Three qubits on a chain with YY coupling, and one mode with transverse coupling

With Pauli matrices X, Y, Z and an untruncated oscillator a, in units of a's quantum,
H = 0.25(Z₁ + Z₂) + 0.5Z₃ − 0.25(Y₁Y₂ + Y₂Y₃) + a†a + 0.8(X₁ + X₂ + X₃)(a + a†).
Bound the ground energy E from below, by sums of squares and by constraints on the ground state's moments.

Bounds are rounded outwards (lower ones down, upper ones up). Gaps and percentages come from the printed numbers, unless stated otherwise.

H is real and commutes with Z₁Z₂Z₃(−1)^(a†a). A Ritz state with up to 25 quanta gives E ≤ −5.819377, which is S ≈ 4.72 below the uncoupled level at −1.102. Dropping the square A†A with A = 0.8(X₁ + X₂ + X₃) + a leaves −1.92 + 0.25(Z₁ + Z₂) + 0.5Z₃ − 1.28(X₁X₂ + X₁X₃ + X₂X₃) − 0.25(Y₁Y₂ + Y₂Y₃), so E ≥ −5.9175, a gap of 0.021 S.

Any other squares A†A may be dropped too, if what remains acts on the qubits alone. Letting A combine a, a† and qubit operators of the same symmetry gives −5.8320, closing 87% of that gap. Further terms in A, the best pair first, with the runners-up in brackets:
X₁X₃a and X₁X₃a†: −5.8227, 97% closed (in their place, the pair with Z₁Z₂Z₃a would reach about −5.8252 and that with Y₁Y₂Z₃a −5.8252).
Y₁Y₂a and Y₁Y₂a†: −5.8210, 98% closed (in their place, the pair with iZ₁Y₂X₃a would reach about −5.8210 and that with Z₁Z₂a −5.8210).
iX₁Y₃a and iX₁Y₃a†: −5.8206, 99% closed (in their place, the pair with Z₃a would reach about −5.8206 and that with iX₂Y₃a −5.8207).

Allowing every A that is linear in the oscillator is the same as minimizing ⟨H⟩ over moments of degree 2 with all ⟨A†A⟩ ≥ 0, and gives −5.82001. An eigenstate also has ⟨[H, O]⟩ = 0, which that optimum violates. Of the most violated cases, these four gain most, with shares from unrounded bounds:
[H, X₂Z₃a] = −0.8Z₃ − 0.8iX₂Y₃ − 0.8X₁X₂Z₃ − X₂Z₃a + 0.5iY₂Z₃a + 0.5iY₁Z₂Z₃a − 1.6i(X₂Y₃a² + X₂Y₃a†a) has the mean −0.083. Imposed alone, it closes 26% of what is left.
[H, X₁Z₃a] = −0.8Z₃ − 0.8iX₁Y₃ − 0.8X₁X₂Z₃ − X₁Z₃a + 0.5iY₁Z₃a − 0.5i(X₁Y₂X₃a − Z₁Y₂Z₃a) − 1.6i(X₁Y₃a² + X₁Y₃a†a) has the mean −0.080. Imposed alone, it closes 25% of what is left.
[H, Y₁Y₂X₃a] = −0.8Y₁Y₂ + 0.8i(Y₁Z₂X₃ + Z₁Y₂X₃) + 0.5iY₁Z₃a − 0.5i(X₁Y₂X₃a + Y₁X₂X₃a) − Y₁Y₂X₃a + iY₁Y₂Y₃a + 1.6i(Y₁Z₂X₃a² + Y₁Z₂X₃a†a + Z₁Y₂X₃a² + Z₁Y₂X₃a†a) has the mean 0.085. Imposed alone, it closes 21% of what is left.
[H, Z₁Z₂X₃a] = −0.8Z₁Z₂ − 0.8i(Y₁Z₂X₃ + Z₁Y₂X₃) − Z₁Z₂X₃a + iZ₁Z₂Y₃a − 1.6i(Y₁Z₂X₃a² + Y₁Z₂X₃a†a + Z₁Y₂X₃a² + Z₁Y₂X₃a†a) has the mean −0.079. Imposed alone, it closes 19% of what is left.
A ground state has ⟨O†[H, O]⟩ ≥ 0 as well, since O cannot lower its energy. One case limits the fourth moment:
O = a²: ⟨1.6(X₁a†²a + X₂a†²a + X₃a†²a) + 2a†²a²⟩ ≤ 0.

In the table O runs over the products whose commutator fits the degree, and ⟨Oᵢ†[H, Oⱼ]⟩ is a positive matrix. A row keeps the bound from a subset of its constraints if that came out higher.
constraints | moments | lower bound | gap/S | time
degree 2: squares | 103 | −5.82001 | 1.3e-4 | 20 ms
and [H, O] | 103 | −5.819440 | 1.3e-5 | 20 ms
and O†[H, O] | 103 | −5.819411 | 7.2e-6 | 0.2 s
degree 4: squares alone | 251 | −5.82001 | 1.3e-4 | 0.2 s
and O†[H, O] for O = a² | 251 | −5.81969 | 6.6e-5 | 0.1 s
and [H, O] | 251 | −5.819397 | 4.2e-6 | 0.2 s
and O†[H, O] | 251 | −5.819397* | 4.2e-6 | 2 s
*Proved, but the solver was too inaccurate to tell whether these constraints give more.
Squares of degree 4 alone gain nothing, as their quartic terms cannot cancel. The solver's residuals are bounded with the ground state's ‖aᵏψ‖ ≤ 2.4ᵏ, which follows from taking those powers for O. Maximizing ⟨H⟩ under the last row's constraints gives E ≤ −5.81910 with no trial state.

With ⟨H⟩ held below the Ritz bound, the sixth row encloses these moments of the equal mixture of ground states:
moment | first row's optimum (uncertified) | proved
⟨Z₁⟩ | −0.068 | [−0.0682, −0.0680]
⟨Z₂⟩ | −0.065 | [−0.0681, −0.0679]
⟨Z₃⟩ | −0.134 | [−0.1353, −0.1351]
⟨Y₁Y₂⟩ | 0.040 | [0.0341, 0.0344]
⟨Y₂Y₃⟩ | 0.037 | [0.0340, 0.0342]
⟨X₁a⟩ | −2.379 | [−2.3800, −2.3796]
⟨X₂a⟩ | −2.378 | [−2.3787, −2.3783]
⟨X₃a⟩ | −2.364 | [−2.3644, −2.3640]
⟨a²⟩ | 5.697 | [5.6976, 5.6984]